Hyperradial lower bounds for the N–N–N trimer, with and without a three-body force

Three point particles, N–N–N (N is a nucleon with a spin-averaged force), are at rest in the continuum with no orbital angular momentum, symmetric in their positions. They have ħ²/2m = 20.735, and the model potential
v(r) = −240 exp(−2r).
A three-body term W exp(−(ρ/0.8)²) depends on the hyperradius, ρ² = Σ|rᵢ − R|², where R is the centre of mass. Energies are in MeV and lengths in fm. Bound the ground-state energy E for W = −50, 0 and 10.

Bounds are rounded outwards (lower ones down, upper ones up), with Hall–Post levels rounded down and the K = 0 averages up. Gaps come from the printed numbers.

Pairs. With its coefficients rounded (the levels use them unrounded), an exact identity for the kinetic energy reads 27.65 (p₁₂² + p₁₃² + p₂₃²), with p₁₂ = (p₁ − p₂)/2 and likewise (Hall–Post). The pairs' lowest levels then give E ≥ 3 × (−3.66) = −10.98 for W ≥ 0, and a negative W can be added at its full depth.

The hyperradial bound. At fixed ρ, let U(ρ) be the lowest level of 20.735(ℒ² + 15/4)/ρ² + Σv, where the hyperangular Laplacian ℒ² is K(K + 4) on harmonics of degree K. Replacing that operator by U can only lower H, so E is above the lowest level of −20.735 d²/dρ² + U plus the three-body term. Truncating the harmonics would overestimate U. Instead, the harmonics left out lend their excess kinetic energy to the pairs, a share γ to each. With P the projector on those kept, v becomes the Schur complement [P(v + γ)⁻¹P]⁻¹ − γ, which underestimates U. Any fixed K fails far out. There one cuts a cap around each pair's collisions, with Neumann edges, and solves that pair alone, which holds for all larger ρ too. Below, the average over shapes is an uncertified overestimate of U, and the rest are lower bounds; a dash leaves it to the caps.
ρ | K = 0 average | K ≤ 6 | K ≤ 16 | K ≤ 36 | K ≤ 96 | caps
0.4 | 143.3 | 143.1 | 143.1 | 143.1 | 143.1 | −462.5
0.6 | −25.31 | −25.56 | −25.54 | −25.54 | −25.54 | −347.6
0.8 | −50.87 | −51.39 | −51.34 | −51.34 | −51.34 | −267.7
1.1 | −42.71 | −43.91 | −43.69 | −43.69 | −43.69 | −183.6
1.4 | −28.99 | – | −30.52 | −30.51 | −30.51 | −127.4
1.9 | −13.75 | – | −16.02 | −16.01 | −16.01 | −71.75
2.7 | −3.79 | – | −6.61 | −6.52 | −6.52 | −31.47
4 | 0.06 | – | – | −2.37 | −2.36 | −10.87
7 | 0.66 | – | – | – | −0.65 | −2.72
13 | 0.32 | – | – | – | −0.19 | −0.73
33 | 0.07 | – | – | – | – | −0.12
The well's bottom is at least −52.02, near ρ = 0.84. Concavity in v carries the bounds between grid points, and the radial problem uses a fine step function below them, or below the 15/4 term plus Σ min v where that is higher.

Lower bounds on E, each with its gap to the best upper bound (under Results), relative to that bound's size. Except for Hall–Post, a time covers only that row's new bounds on U, without the radial problem:
method | W = −50 | W = 0 | W = 10 | time
Hall–Post | −60.98 (431%) | −10.98 (42%) | −10.98 (54%) | 0.01 s
caps and min v | −219 (1806%) | −201 (2503%) | −198 (2674%) | 8.7 s
K ≤ 6 | −64.7 (463%) | −62.4 (708%) | −62.0 (769%) | 2.4 s
K ≤ 16 | −14.30 (24%) | −12.19 (58%) | −11.92 (67%) | 3.5 s
K ≤ 36 | −11.63 (1.2%) | −7.862 (1.8%) | −7.281 (2.0%) | 5.4 s
K ≤ 96 | −11.63 (1.2%) | −7.846 (1.6%) | −7.261 (1.7%) | 17 s
At W = 0 the hyperradial bound passes Hall–Post at K ≤ 36.

Temple's bound is not used, as ⟨H²⟩ was not available in closed form. Upper bounds ⟨H⟩ come from sums of correlated Gaussians, each timed from an already tuned start:
W | Gaussians | ⟨H⟩ | time
−50 | 16 | −11.49 | 1.1 s
−50 | 48 | −11.49 | 11 s
0 | 16 | −7.721 | 1 s
0 | 48 | −7.721 | 8.9 s
10 | 16 | −7.137 | 0.8 s
10 | 48 | −7.138 | 10 s

Results. The deepest pair is in [−0.00001285, −0.00001284]. For W = −50, −11.63 ≤ E ≤ −11.49 (the trial state's rms ρ is 2.00); a function of ρ alone reaches −9.8. For W = 0, −7.846 ≤ E ≤ −7.721 (the trial state's rms ρ is 2.36); a function of ρ alone reaches −5.90. For W = 10, −7.261 ≤ E ≤ −7.138 (the trial state's rms ρ is 2.44); a function of ρ alone reaches −5.28.